Two-dimensional C⁴⁺ in a cavity of radius 0.15: a lower bound from the local energy, built term by term

Electrons 1 and 2 move in the xy plane around a fixed nucleus of charge 6. Their distances from it are a and b, and from each other u, and ∇ acts on the coordinates of both. A hard wall confines them to a ≤ 0.15 and b ≤ 0.15. E is the ground-state energy. In atomic units
  H = −∇²/2 + V, with V = −6/a − 6/b + 1/u.
A large variational calculation gives E ≈ −53.962 (computed). The task is to prove a lower bound without a basis set.

Use Hylleraas's coordinates s = a + b, t = a − b and u. Let p = ab, and let c = (a² + b² − u²)/(2ab) be the cosine of the angle at the nucleus. So V = 1/u − 6s/p, and the configurations are |t| ≤ u ≤ s, with a ≤ 0.15 and b ≤ 0.15. The lowest state is unique and has no nodes, so it is a function of s, t and u that is even in t. With Δ = ∇²,
  |∇s|² = 2, |∇t|² = 2, |∇u|² = 2, ∇s·∇t = 0, ∇s·∇u = s(1 − c)/u, ∇t·∇u = t(1 + c)/u, Δs = s/p, Δt = −t/p, Δu = 2/u.

The local energy of φ = exp(−S) is
  W = Hφ/φ = V + ΔS/2 − |∇S|²/2.
For any state ψ of this form, integration by parts gives ⟨ψ|H − W|ψ⟩ = ∫|∇ψ − ψ∇φ/φ|²/2 ≥ 0, so E ≥ inf W (Barta's inequality). Here S must be finite inside the region. It may have cusps, but no kink across a surface, which would add a delta function to W. W is concave in the coefficients of S, so optimizing them is a convex problem with one constraint for each configuration, and only a few constraints are active. Adding a multiple of f to S changes W at the rate Δf/2 − ∇S·∇f. It can raise the best bound by at most its coefficient times the sum of these rates, weighted by the active constraints' Lagrange multipliers. Limits are for ε → 0⁺. Where W diverges, the constraint is that its leading coefficient is not negative, and the rates are those of that coefficient. The rates use the printed coefficients. Multipliers and optimized values are only computed. The multipliers add up to 1, apart from those where W diverges, and negligible ones are left out. “Proved” means that W ≥ the bound, with its denominators cleared, was verified rigorously for all configurations by Bernstein subdivision. Proved bounds are rounded down, and the gaps and their percentages come from the bounds and E as printed.

Start with S = αs + βu + γ(ln(0.0225 − a²) + ln(0.0225 − b²)), for which
  W = (β + 1)/u − β² + (α − 12)s/(2p) − 2γ/(9/400 − a²) − 2γa²/(9/400 − a²)² − 2γ/(9/400 − b²) − 2γb²/(9/400 − b²)² − (α − γa/(0.0225 − a²) − γb/(0.0225 − b²))² − (γb/(0.0225 − b²) − γa/(0.0225 − a²))² − βs(1 − c)(α − γa/(0.0225 − a²) − γb/(0.0225 − b²))/u − βt(1 + c)(γb/(0.0225 − b²) − γa/(0.0225 − a²))/u.
With γ = −0.5, β = −0.5 and α = 12, E ≥ −103 is proved, which leaves a gap of 49 to the computed E.
At the optimum, the active constraints are:
  (1) s = 0.175, t = 0, u = 0.073 (49° apart as seen from the nucleus): multiplier 1
  (2) s = 0.1 + ε, t = 0.1, u = 0.1 (electron 2 at the nucleus, in line on the same side of the nucleus): εW → α − 12, multiplier 23
Constraint (1) lies on t = 0, where
  W = −β²(s² − u²)/s² + 2(α − 12)/s + (β + 1)/u − 1600γ/(9 − 100s²) − 160000γs²/(9 − 100s²)² − (α + βu/s − 400γs/(9 − 100s²))².

Each new term comes from a scan of simple ones, with constants sized from the variational wave function. Every candidate in turn is added, with all the coefficients roughly optimized, and one is picked by how much of the gap it closes, with a penalty for a long Δf. The other candidates shown are sampled afterwards, favouring those that gain, but leaving out any that beat it or nearly tie. Pairs of the candidates shown are tried too, though some may be skipped. A pair is kept only if it looks clearly better than those tried that include the term picked and have no tiny coefficient. The search also tries dropping a term that it added earlier, or changing any constant in it. These tries are reported only when they are adopted.

Round 1. About 100 candidates are tried for a term δf, including these:
  f = ln(0.2 + a) + ln(0.2 + b), Δf = 1/(a(0.2 + a)) − 1/(0.2 + a)² + 1/(b(0.2 + b)) − 1/(0.2 + b)².
  f = 1/(0.05 + s + u), Δf = −2/(u(0.05 + s + u)²) − s/(p(0.05 + s + u)²) + 8/(0.05 + s + u)³ + 4s(1 − c)/(u(0.05 + s + u)³).
  f = t⁴/(0.3 + s)⁴, Δf = 24t²/(0.3 + s)⁴ − 4t⁴/(p(0.3 + s)⁴) − 4st⁴/(p(0.3 + s)⁵) + 40t⁴/(0.3 + s)⁶.
  f = u³/s², Δf = 6u(1 + 2c)/s² + 12u³/s⁴ − 2u³/(s²p).
  f = s², Δf = 4 + 2s²/p.
  f = s²t², Δf = 4s² + 4t².
One more from the sample is left out, because its weighted sum of rates is unreliable.
With all the coefficients optimized again:
  f | rates at (1), (2) | weighted sum | best δ | bound
  ln(0.2 + a) + ln(0.2 + b) | −95, 5 | 20 | 2.5 | −62
  1/(0.05 + s + u) | 490, −16 | 120 | no gain (meaning under about 1% of what is left to gain)
  t⁴/(0.3 + s)⁴ | 0, −0.20 | −4.6 | no gain
  u³/s² | 15, −2 | −31 | −0.039 | −101
  s² | −6.4, 0.2 | −1.8 | no gain
  s²t² | 0.061, 0 | 0.061 | 230 | −89
Keep ln(0.2 + a) + ln(0.2 + b), so that S = αs + βu + γ(ln(0.0225 − a²) + ln(0.0225 − b²)) + δ(ln(0.2 + a) + ln(0.2 + b)).
With δ = 2.5, γ = −0.999, β = −0.26 and α = −0.3, E ≥ −62.6 is proved, which leaves a gap of 8.6.
At the optimum, the active constraints are:
  (1) s = 0.11, t = 0.077, u = 0.077 (in line on the same side of the nucleus): multiplier 0.7891
  (2) s = 0.083, t = 0, u = 0.083 (in line on opposite sides of the nucleus): multiplier 0.21
  (3) s = 0.29, t = 0, u = 0.1 (40° apart as seen from the nucleus): multiplier 0.0009
Constraint (2) lies on s = u, t = 0, where
  W = (2α + β − 23)/u + 2δ/(u(0.2 + 0.5u)) − δ/(0.2 + 0.5u)² − 1600γ/(9 − 100u²) − 160000γu²/(9 − 100u²)² − (α + β + δ/(0.2 + 0.5u) − 400γu/(9 − 100u²))².

Round 2. About 100 candidates are tried for a term ηf, including these:
  f = u/(0.03 + s), Δf = 2/(u(0.03 + s)) − 2s(1 − c)/(u(0.03 + s)²) − su/(p(0.03 + s)²) + 4u/(0.03 + s)³.
  f = t²/(1/500 + u²), Δf = 4/(1/500 + u²) − 2t²/(p(1/500 + u²)) − 8t²(2 + c)/(1/500 + u²)² + 16t²u²/(1/500 + u²)³.
  f = t²u², Δf = 8t²(2 + c) + 4u² − 2t²u²/p.
  f = t²/(0.05 + s + u), Δf = 4/(0.05 + s + u) − 2t²/(p(0.05 + s + u)) − 2t²(3 + 2c)/(u(0.05 + s + u)²) − st²/(p(0.05 + s + u)²) + 4st²(1 − c)/(u(0.05 + s + u)³) + 8t²/(0.05 + s + u)³.
  f = t²/(0.01 + u²), Δf = 4/(0.01 + u²) − 2t²/(p(0.01 + u²)) − 8t²(2 + c)/(0.01 + u²)² + 16t²u²/(0.01 + u²)³.
  f = ln(0.02 + u²), Δf = 400/(1 + 50u²)².
With all the coefficients optimized again:
  f | rates at (1), (2), (3) | weighted sum | best η | bound
  u/(0.03 + s) | 83, −160, −16 | 32 | 0.021 | −62.0
  t²/(1/500 + u²) | −840, 220, 170 | −620 | −0.0056 | −59.7
  t²u² | 0.045, 0.014, 0.02 | 0.038 | 26 | −61.7
  t²/(0.05 + s + u) | −18, 9.3, 4.5 | −12 | −0.23 | −60.4
  t²/(0.01 + u²) | −380, 120, 100 | −270 | −0.012 | −59.7
  ln(0.02 + u²) | 68, −60, −840 | 40 | 0.10 | −58.9
Keep ln(0.02 + u²), so that S = αs + βu + γ(ln(0.0225 − a²) + ln(0.0225 − b²)) + δ(ln(0.2 + a) + ln(0.2 + b)) + η ln(0.02 + u²).
With η = 0.1, δ = 2.48, γ = −0.999, β = −0.97 and α = −0.26, E ≥ −59 is proved, which leaves a gap of 5.0.
At the optimum, the active constraints are:
  (1) s = 0.112, t = 0.084, u = 0.084 (in line on the same side of the nucleus): multiplier 0.5192
  (2) s = 0.117, t = 0, u = 0.117 (in line on opposite sides of the nucleus): multiplier 0.35
  (3) s = 0.051, t = 0.02, u = 0.02 (in line on the same side of the nucleus): multiplier 0.13
  (4) s = 0.291, t = 0, u = 0.005 (2° apart as seen from the nucleus): multiplier 0.0008

Round 3. About 100 candidates are tried for a term ζf, including these:
  f = t²u/(0.03 + s)³, Δf = 2t²(3 + 2c)/(u(0.03 + s)³) + 4u/(0.03 + s)³ − 2t²u/(p(0.03 + s)³) + 6st²(c − 1)/(u(0.03 + s)⁴) − 3st²u/(p(0.03 + s)⁴) + 24t²u/(0.03 + s)⁵.
  f = t²/(1/500 + u²).
  f = t²/(0.03 + s²), Δf = 4/(0.03 + s²) − 2t²/(p(0.03 + s²)) − 4t²/(0.03 + s²)² − 2s²t²/(p(0.03 + s²)²) + 16s²t²/(0.03 + s²)³.
  f = t²/u, Δf = −2t²(1 + 2c)/u³ + 4/u − 2t²/(up).
  f = s³, Δf = 12s + 3s³/p.
  f = t²/(s + u), Δf = 4/(s + u) − 2t²/(p(s + u)) − 2t²(3 + 2c)/(u(s + u)²) − st²/(p(s + u)²) + 4st²(1 − c)/(u(s + u)³) + 8t²/(s + u)³.
  f = t²/(0.03 + u), Δf = 4/(0.03 + u) − 2t²/(p(0.03 + u)) − 2t²(3 + 2c)/(u(0.03 + u)²) + 4t²/(0.03 + u)³.
With all the coefficients optimized again:
  f | rates at (1), (2), (3), (4) | weighted sum | best ζ | bound
  t²u/(0.03 + s)³ | 82, 74, 250, 0.30 | 100 | 0.011 | −58.0
  t²/(1/500 + u²) | −880, 130, −200, 990 | −440 | −0.0061 | −56.9
  t²/(0.03 + s²) | −120, 46, 38, 17 | −41 | −0.026 | −58.3
  t²/u | −83, 17, −86, 400 | −48 | −0.065 | −56.8
  s³ | 0.86, 0.16, 0.46, −110 | 0.47 | 0.88 | −58.6
  t²/(s + u) | −31, 8.5, 1.2, 6.8 | −13 | −0.14 | −57.5
  t²/(0.03 + u) | −60, 14, −7.8, 57 | −27 | −0.10 | −57.0
Keep t²/u, so that S = αs + βu + γ(ln(0.0225 − a²) + ln(0.0225 − b²)) + δ(ln(0.2 + a) + ln(0.2 + b)) + η ln(0.02 + u²) + ζt²/u.
With ζ = −0.065, η = 0.064, δ = 2.3, γ = −0.995, β = −0.797 and α = 0.464, E ≥ −56.9 is proved, which leaves a gap of 2.9.
At the optimum, the active constraints are:
  (1) s = 0.108, t = 0.07, u = 0.082 (63° apart as seen from the nucleus): multiplier 0.66
  (2) s = 0.104, t = 0.002, u = 0.104 (in line on opposite sides of the nucleus): multiplier 0.25
  (3) s = 0.044, t = 0, u = 0.014 (37° apart as seen from the nucleus): multiplier 0.07
  (4) s = 0.269, t = 0, u = 0.016 (7° apart as seen from the nucleus): multiplier 0.02
  (5) s = ε, t = 0, u = ε (both at the nucleus, in line on opposite sides of the nucleus): εW → 2α + β + 10δ + 2ζ − 23, multiplier 1.7

Round 4. About 90 candidates are tried for a term κf, including these:
  f = u²/s, Δf = 4(1 + c)/s + 4u²/s³ − u²/(sp).
  f = t², Δf = 4 − 2t²/p.
  f = u³, Δf = 18u.
  f = t²/(0.1 + u)², Δf = 4/(0.1 + u)² − 2t²/(p(0.1 + u)²) − 4t²(3 + 2c)/(u(0.1 + u)³) + 12t²/(0.1 + u)⁴.
With all the coefficients optimized again:
  f | rates at (1), (2), (3), (4), (5) | weighted sum | best κ | bound
  u²/s | 14, −29, 80, 15, 0 | 7.9 | 0.047 | −56.58
  t² | −1.9, 2.0, 2, 2, 0 | −0.57 | −0.12 | −56.76
  u³ | 0.42, −0.0020, 0.12, 0.14, 0 | 0.29 | 1.4 | −56.41
  t²/(0.1 + u)² | −83, 48, 150, 150, 0 | −29 | −0.019 | −56.26
Keep t²/(0.1 + u)², so that S = αs + βu + γ(ln(0.0225 − a²) + ln(0.0225 − b²)) + δ(ln(0.2 + a) + ln(0.2 + b)) + η ln(0.02 + u²) + ζt²/u + κt²/(0.1 + u)².
With κ = −0.02, ζ = −0.026, η = 0.065, δ = 2.27, γ = −0.993, β = −0.835 and α = 0.6, E ≥ −56.4 is proved, which leaves a gap of 2.4.

So far, S = 0.6s − 0.835u − 0.993(ln(0.0225 − a²) + ln(0.0225 − b²)) + 2.27(ln(0.2 + a) + ln(0.2 + b)) + 0.065 ln(0.02 + u²) − 0.026t²/u − 0.02t²/(0.1 + u)²
gives E ≥ −56.4. The gap is 5.0% of the first one. Optimized, all the terms give −56.3, and leaving out one that was added earlier would give:
  without ln(0.2 + a) + ln(0.2 + b): −99
  without ln(0.02 + u²): −59.4
  without t²/u: −56.9

The search went further. Those steps are left out, as each gained little or was not proved, but they did lead to a better bound. The best one proved is E ≥ −56.1, which leaves a gap of 2.1, and comes from
  S = 0.736s − 0.794u − 0.9907(ln(0.0225 − a²) + ln(0.0225 − b²)) + 2.24(ln(0.2 + a) + ln(0.2 + b)) + 0.056 ln(0.02 + u²) − 0.034t²/u − 0.017t²/(0.1 + u)² + 1.5u³.